Ground state of 7 particles with the Yukawa repulsion exp(−r)/r on a ring torus

7 identical classical particles lie on the torus (ρ − 1.5)² + z² = 1 (ρ is the distance from the z axis). Each of the 21 pairs adds v = exp(−r)/r, with r the straight-line distance. Enclose the lowest energy E₀ over all configurations.

Bounds are rounded outwards (lower ones down, upper ones up). Gaps come from the printed bounds, and shares of the gap are rounded so that they add up.

The tangent in r² at r = 3.82 gives v ≥ 0.019574 − 0.00094803r² (rounded outwards). All points lie in a ball of squared radius 6.25, so Σ_pairs r² ≤ 306.25, and E₀ ≥ 0.120. A regular 7-gon at ρ = 2.5 has the distances 2.169, 3.909, 4.875. Unrounded, they give v = 0.05266, 0.005131, 0.001567, so E₀ ≤ 0.4156.

The best of 600 numerical descents (point group Cs), with its particles grouped by place on the meridian, and with distances and energies from the unrounded positions:
particles | ρ | z | azimuths φ (°) | nearest r | Σv within
3 | 2.11 to 2.21 | 0.71 to 0.8 | 0 165 262 | 2.31 to 2.39 | 0.02755
2 | 2.427 | −0.374 | 53 112 | 2.341 | 0.03722
2 | 2.1 | −0.8 | 211 313 | 2.307 | 0.01172
Pairs between rows add 0.09635 (1 with 2), 0.16888 (1 with 3), 0.02279 (2 with 3). The total, verified and rounded up, gives E₀ ≤ 0.3646.

Let K(x, x′) = Σ_m K_m(s, s′) cos m(φ − φ′), s being the place on the meridian. If each K_m is a positive semidefinite form in a few functions of s, then Σ_ij K, with i = j included, is a sum of squares. Subtracting it and sharing the one-body terms among the pairs gives E₀ ≥ 21 min [v − 2K(x, x′) + W(x) + W(x′)] with W = −K(x, x)/6. With functions adapted to the trial configuration above, a semidefinite program picks K at sampled positions, and the minimum is then bounded rigorously on small cells that cover all positions. Its dual, the relaxed optimum, is a pair distribution that no configuration need have. The table gives its (uncertified) particle count and mean z in zones cut midway between the rows above, omitting zones with under 0.01 and merging neighbours whose means nearly coincide. Gaps are relative to 7a|v′(a)| = 0.996, with a = 2.31 the median nearest distance.
functions for m = 0, 1, … | relaxed optimum | lower bound | gap | seconds
3 1 | 0.03 at 0.47, 6.96 at −0.01, 0.01 at −0.76 | 0.120 | 25% | 6.6
4 2 1 | 0.02 at 0.41, 6.98 at −0.01 | 0.246 | 12% | 6.4
6 3 2 2 1 | 3.47 at 0.72, 3.53 at −0.71 | 0.3543 | 1.0% | 7.6
8 5 4 3 2 2 1 | 3.5 at 0.73, 3.5 at −0.73 | 0.3555 | 0.91% | 8.5
10 8 7 5 4 4 3 2 1 1 | 3.5 at 0.73, 3.5 at −0.73 | 0.3568 | 0.78% | 9.3

Of the best kernel's gap of 0.0078 (with shares from unrounded values), 34% is the trial's Σ_ij K, led by m = 2 (20%), m = 1 (7%) and m = 5 (3%). Passing from sampled positions to whole cells loses 1%, and the rest is pairs above the minimum.

In all, 0.3568 ≤ E₀ ≤ 0.3646, a gap of 0.78% against the tangent's 25%.